The transverse-field Ising model on a sawtooth chain of 4 triangles, at Γ = 2

With Pauli matrices on 9 sites, H = C − Γ Σ Xᵢ and C = Σ J ZᵢZⱼ over 12 bonds:
J = 1 on 1–2, 3–5, 5–7, 6–7, 7–8, 7–9, 8–9
J = −1 on 1–3, 2–3, 3–4, 4–5, 5–6
Bound the lowest energy E₀.

Bounds are rounded outwards (lower ones down, upper ones up), and the values g(b) are rounded down before they are summed. Errors come from the printed bounds.

C is least, −6, in 54 configurations, such as {1,3,7} down, which frustrates 2–3, 3–4, 8–9. So −6 − 9×2 = −24 ≤ E₀ ≤ −18, the energy with every X = 1. Give each site half of its bonds' energy, of size at most ½Σ|J|. Xᵢ anticommutes with that, so E₀ ≥ −6×√(2² + 1²) − 3×√(2² + 2²) ≥ −21.902. That ignores frustration. Sharing out only 0.8C, and bounding the rest by C's minimum, E₀ ≥ −0.2×6 − 6×√(2² + 0.8²) − 3×√(2² + 1.6²) ≥ −21.809.

No off-diagonal element is positive, so E₀ ≥ min Hψ/ψ over configurations, for any ψ > 0 (Barta). Take ψ = r^(C/2) with r = 0.804. If flipping site i raises C by 2bᵢ, then Hψ/ψ = Σ g(bᵢ) with g(b) = −b/2 − 2×0.804ᵇ, which is at least −2.836 at b = 4, −2.293 at 2, −2 at 0, −2.094 at −2, −2.787 at −4. The worst configuration at each value of C:
C | configurations | down spins of the worst | Hψ/ψ
−6 | 54 | {1,3,7} | 2g(4) + 2g(2) + 5g(0) ≥ −20.258
−2 | 216 | {3,7} | 2g(4) + g(2) + 3g(0) + 3g(−2) ≥ −20.247
2 | 180 | {1,2,4,7} | g(4) + g(2) + 3g(0) + 3g(−2) + g(−4) ≥ −20.198
6 | 56 | {3,5,7} | g(2) + 3g(0) + 3g(−2) + 2g(−4) ≥ −20.149
10 | 6 | {1,2,4} | g(0) + 6g(−2) + 2g(−4) ≥ −20.138
So Barta's bound is E₀ ≥ −20.258.

The eigenvector certifies −19.37098 ≤ E₀ ≤ −19.37097. It has mean X ≈ 0.93, and weight ≈ 0.36 on the 54 minima of C. Optimized Barta and Rayleigh bounds, with sizes counted after symmetry, and errors from that upper end relative to the 1.37097 that it gains below −18:
  log ψ ∝ C (1 parameter): −20.251 (64%) and −19.339 (2.3%)
  a weight per bond (10 parameters): −19.800 (31%) and −19.355 (1.2%)
  + ZᵢZⱼ at distance 2 (18 parameters): −19.546 (13%) and −19.37014 (0.061%)
  + all ZᵢZⱼ (23 parameters): −19.485 (8.3%) and −19.37047 (0.036%)
  + any function of each bᵢ (29 parameters): −19.401 (2.2%) and −19.37090 (<0.01%)
Minimizing ⟨H⟩ subject only to ⟨O†O⟩ ≥ 0 needs no enumeration. It gives −19.449 (5.7%; 76 moments) with O spanned by 1 and single Paulis, −19.449 (5.7%; 159 moments) with bond ZZ too and −19.37118 (0.015%; 848 moments, 0.5 s) with all bond strings.

The two simple lower bounds at other fields, each retuned, with wC shared out among the sites and the rest bounded by C's minimum:
Γ | w | anticommutation ≥ | r | Barta ≥ | E₀ ≤
0.25 | 0.1 | −7.98 | 0.49 | −7.40 | −7.09
1 | 0.4 | −13.91 | 0.693 | −12.43 | −11.52
3 | 1 | −29.80 | 0.858 | −28.69 | −27.93
10 | 1 | −90.90 | 0.952 | −90.60 | −90.29